A particle in a wavy disc with the harmonic 4

A hard wall follows (1.25ρ cos t, ρ sin t), with ρ = 1 − 0.05 cos 4t. Bound the lowest eigenvalue λ of the continuum −∇² inside.

Bounds, including those on the sums u and v, are rounded outwards (lower ones down, upper ones up). Percentages come from the printed bounds.

The area is 1.2515625π, so Faber–Krahn gives λ ≥ 4.620. In polar coordinates, these two sums solve −∇²ψ = k²ψ exactly, for k = 2.17 and 2.21:

u = J₀(2.17r) + 0.38 J₂(2.17r) cos 2θ − 0.89 J₄(2.17r) cos 4θ + 0.29 J₆(2.17r) cos 6θ
v = J₀(2.21r) + 0.37 J₂(2.21r) cos 2θ − 0.84 J₄(2.21r) cos 4θ + 0.4 J₆(2.21r) cos 6θ

Along the part of the wall that symmetry doesn't repeat, with each term rounded to four decimals and left out if that gives zero:

t | r, θ | u on the wall | v on the wall
0° | 1.188, 0.0° | −0.0858 + 0.1734 − 0.0726 + 0.0014 = 0.0164 | −0.1082 + 0.1709 − 0.0728 + 0.0022 = −0.0079
7.5° | 1.192, 6.0° | −0.0907 + 0.1700 − 0.0672 + 0.0012 = 0.0133 | −0.1130 + 0.1675 − 0.0673 + 0.0018 = −0.0110
15° | 1.204, 12.1° | −0.1027 + 0.1596 − 0.0504 + 0.0005 = 0.0070 | −0.1249 + 0.1572 − 0.0505 + 0.0007 = −0.0175
22.5° | 1.217, 18.3° | −0.1154 + 0.1413 − 0.0225 − 0.0006 = 0.0028 | −0.1374 + 0.1390 − 0.0226 − 0.0009 = −0.0219
30° | 1.222, 24.8° | −0.1210 + 0.1145 + 0.0127 − 0.0015 = 0.0047 | −0.1430 + 0.1127 + 0.0127 − 0.0022 = −0.0198
37.5° | 1.214, 31.5° | −0.1128 + 0.0796 + 0.0461 − 0.0016 = 0.0113 | −0.1349 + 0.0784 + 0.0461 − 0.0025 = −0.0129
45° | 1.189, 38.7° | −0.0869 + 0.0381 + 0.0658 − 0.0009 = 0.0161 | −0.1092 + 0.0375 + 0.0659 − 0.0014 = −0.0072
52.5° | 1.147, 46.2° | −0.0428 − 0.0070 + 0.0645 + 0.0001 = 0.0148 | −0.0655 − 0.0070 + 0.0647 + 0.0002 = −0.0076
60° | 1.095, 54.2° | 0.0153 − 0.0511 + 0.0443 + 0.0008 = 0.0093 | −0.0075 − 0.0506 + 0.0445 + 0.0012 = −0.0124
67.5° | 1.040, 62.6° | 0.0786 − 0.0891 + 0.0155 + 0.0007 = 0.0057 | 0.0560 − 0.0884 + 0.0156 + 0.0010 = −0.0158
75° | 0.993, 71.5° | 0.1354 − 0.1171 − 0.0108 + 0.0002 = 0.0077 | 0.1132 − 0.1164 − 0.0109 + 0.0003 = −0.0138
82.5° | 0.961, 80.7° | 0.1746 − 0.1338 − 0.0279 − 0.0002 = 0.0127 | 0.1528 − 0.1331 − 0.0281 − 0.0004 = −0.0088
90° | 0.950, 90.0° | 0.1886 − 0.1392 − 0.0337 − 0.0004 = 0.0153 | 0.1669 − 0.1386 − 0.0340 − 0.0006 = −0.0063

A fine grid with a bound on the second derivative proves u ≥ 0.0025 and v ≤ −0.0062 on the whole wall. As v(0) = 1, a nodal domain of v lies inside, so λ ≤ 2.21² = 4.8841. If u were negative somewhere inside, that nodal domain would have the level 2.17², and so by Faber–Krahn an area of at least 1.228π. For r ≤ 0.2, |Jₘ(x)| ≤ (x/2)ᵐ/m! gives u ≥ J₀(0.434) − 0.010 > 0. The remaining area 1.2115625π is too small. So u is positive, and by Barta λ ≥ 2.17² = 4.7089. Linear programs for the coefficients, which must leave a margin for the gaps in the grid, give:

highest order | lower | upper | gap/upper | time
0 | 3.87 | 6.41 | 40% | 0.2 s
2 | 4.34 | 5.24 | 17% | 0.4 s
4 | 4.741 | 4.833 | 1.9% | 0.3 s
8 | 4.779 | 4.795 | 0.33% | 0.4 s
14 | 4.7851 | 4.7884 | 0.069% | 0.6 s
22 | 4.78652 | 4.78698 | 0.0096% | 0.9 s

The best lower bound, 4.78652, beats Faber–Krahn by 3.6%.